Two electrons on a ring with a lattice of two wells

Two electrons (ħ = m = 1) move in the continuum on a ring of circumference 10, with −5 ≤ x ≤ 5, in the potential v(x) = −2 cos(πx/2.5). They have the softened Coulomb repulsion w(r) = 1/√(r² + 1) along the chord r = (10/π)|sin(πΔx/10)|. E is the lowest singlet without flux. What does a flux Φ of half a quantum do?

Bounds, including those on w and one-electron levels, are rounded outwards (lower ones down, upper ones up). Tabulated gaps come from the printed numbers.

The lowest one-electron levels are:
Φ | orbital | free wavenumber | energy to first order in v | certified at least
0 | 1 | 0 | 0 + 0 | −1.166
0 | 2, 3 | ±(1/5)π | 0.197 + 0 ± 1.000 | −1.164, 0.359
½ | 1, 2 | ±(1/10)π | 0.049 + 0 ± 0 | −1.165, −1.165
Dropping w gives E ≥ −2 × 1.166 = −2.332, and w ≥ w(10/π) ≥ 0.299 raises that to −2.033.

A preliminary trial state gives E ≤ −2.01. Bazley's inequality w ≥ P[P(w + c)⁻¹P]⁻¹P − c holds for any projection P and shift c > 0. If P keeps the orbital products with energy under the cutoff −2.01 + c, all others stay at or above −2.01, and a finite matrix gives the bound. For the orbitals (1,1) alone, ⟨w⟩ ≈ 0.574 would become 1/0.3931 − 2 ≈ 0.544 at c = 2. The cutoff −0.01 keeps seven singlets and gives −2.020. The final trial state's main configurations in the first eight orbitals have these uncertified weights.
orbitals | energy | in that matrix's lowest state | in the final trial state
(1,1) | −2 × 1.166 = −2.332 | 0.5041 | 0.5041
(2,2) | −2 × 1.164 = −2.328 | 0.4959 | 0.4959
all others | – | under 0.0005 | under 0.0005

Rayleigh–Ritz gives upper bounds, and gaps are relative to w's effect, 0.313.
c | cutoff | states | lower | upper | gap | time
2 | −0.01 | 7 | −2.019313 | −2.019219 | 0.030% | 50 ms
5 | 2.99 | 27 | −2.0192930 | −2.0192923 | 0.00022% | 40 ms
10 | 7.99 | 67 | −2.0192930 | −2.0192924 | 0.00019% | 50 ms
So −2.0192930 ≤ E ≤ −2.0192924. Even without w, the enclosures of the orbital energies would leave a gap of 5.1×10⁻⁷. The trial state has ⟨w⟩ ≈ 0.309 and largest natural occupations 1.008, 0.992, under 0.001, under 0.001.

The same method encloses the other states.
state | bound without w | main orbitals and weight | lower | upper | minus E
lowest triplet at Φ = 0 | −2.330 | (1,2), over 99% | −2.0192847 | −2.0192839 | [0.0000077, 0.0000091]
lowest singlet at Φ = ½ | −2.330 | degenerate | −2.0192870 | −2.0192863 | [0.0000054, 0.0000067]
lowest triplet at Φ = ½ | −2.330 | degenerate | −2.0192881 | −2.0192872 | [0.0000043, 0.0000058]
The flux raises the ground state by between 0.0000043 and 0.0000058. The ground state is a singlet at Φ = 0 and a triplet at Φ = ½.

Other repulsions give:
w | ground state at Φ = 0 | at Φ = ½ | shift
0.1/√(r² + 1) | singlet [−2.29744, −2.29743] | triplet or singlet [−2.29738, −2.29737] | [0.00005, 0.00007]
0.25/√(r² + 1) | singlet [−2.25105, −2.25104] | triplet or singlet [−2.25102, −2.25101] | [0.00002, 0.00004]
0.5/√(r² + 1) | singlet [−2.17378, −2.17377] | triplet or singlet [−2.17377, −2.17376] | [0.00000, 0.00002]
1.5/√(r² + 1) | singlet [−1.86485, −1.86484] | triplet [−1.86485, −1.86484] | [−0.00001, 0.00001]